Zero-energy scattering off a soft barrier

(a) In three dimensions H = −∇² + V (ħ²/2m = 1), with V = 12r for r < 1 and V = 0 beyond. The regular zero-energy solution with ℓ = 0 has the radial part 1 − a/r outside. Enclose a.
(b) As in (a), with V = 12r⁴ in place of 12r.

Bounds are rounded outwards (lower ones down, upper ones up). Gaps and percentages come from the rounded numbers as printed.

(a) Write that part as f. Then f + Kf = 1, where K takes each rⁿ in Vf to (n + 3 − rⁿ⁺²)/((n + 2)(n + 3)). K is positive for the product (f, g) = ∫Vfg r²dr, and a = (1, (1 + K)⁻¹1). The Born terms are mₖ = (1, Kᵏ1).

m₀ = (1, 1) = 3. As K ≥ 0, a ≤ 3.

K1 = 4 − r³, so m₁ = (1, K1) = 12 − 12/7 = 72/7. Schwinger's a ≥ 2(1, g) − (g, (1 + K)g) with constant g gives a ≥ m₀²/(m₀ + m₁) = 3²/(93/7) = 21/31 > 0.6774193.

m₂ = (K1, K1) = 48 − 96/7 + 6/5 = 1242/35. The same step on m₀ − a = (1, K(1 + K)⁻¹1) gives a ≤ m₀ − m₁²/(m₁ + m₂) = 3 − (72/7)²/(1602/35) = 429/623 < 0.6886036.

K²1 = 14 − 4r³ + 2r⁶/7, so m₃ = (K1, K²1) = 168 − 360/7 + 216/35 − 24/91 = 55728/455. With g spanned by 1 and K1, the matrix of 1 + K is M = [[93/7, 1602/35], [1602/35, 71874/455]], and b = (m₀, m₁) gives a ≥ b·M⁻¹b = 21/31 + (−54/1085)²/(19386/70525) = 1725/2513 > 0.6864305.

m₄ = (K²1, K²1) = 588 − 192 + 144/5 − 192/91 + 3/49 = 1346463/3185. Now the matrix of K + K² is M = [[1602/35, 71874/455], [71874/455, 1736559/3185]], and b = (m₁, m₂) gives a ≤ m₀ − b·M⁻¹b = 3 − [1440/623 + (−486/40495)²/(248589/3685045)] = 8193/11935 < 0.6864684.

So 0.6864305 ≤ a ≤ 0.6864684, a gap of 0.0055% of a itself. Numerically (uncertified) a ≈ 0.68646580. On the same scale the lower bounds 0.6774193 and 0.6864305 miss it by 1.3% and 0.0051%, and the upper bounds 3.0000000, 0.6886036 and 0.6864684 by 337%, 0.31% and 0.00038%. The partial sums of the Born series Σ(−1)ᵏmₖ are 3.00, −7.29, 28.2, −94.3 and 328, and it diverges, since its terms have begun to grow.

(b) m₀ = (1, 1) = 12/7. As K ≥ 0, a ≤ 12/7 < 1.714286.

K1 = 2 − 2r⁶/7, so m₁ = (1, K1) = 24/7 − 24/91 = 288/91. Schwinger's a ≥ 2(1, g) − (g, (1 + K)g) with constant g gives a ≥ m₀²/(m₀ + m₁) = (12/7)²/(444/91) = 156/259 > 0.602316.

m₂ = (K1, K1) = 48/7 − 96/91 + 48/931 = 70848/12103. The same step on m₀ − a = (1, K(1 + K)⁻¹1) gives a ≤ m₀ − m₁²/(m₁ + m₂) = 12/7 − (288/91)²/(109152/12103) = 20820/34489 < 0.603671.

So 0.602316 ≤ a ≤ 0.603671, a gap of 0.22% of a itself. Numerically (uncertified) a ≈ 0.6035823. On the same scale the lower bound misses it by 0.21%, and the upper bounds 1.714286 and 0.603671 by 184% and 0.015%. The partial sums of the Born series Σ(−1)ᵏmₖ are 1.71, −1.45 and 4.40, and it diverges, since its terms have begun to grow.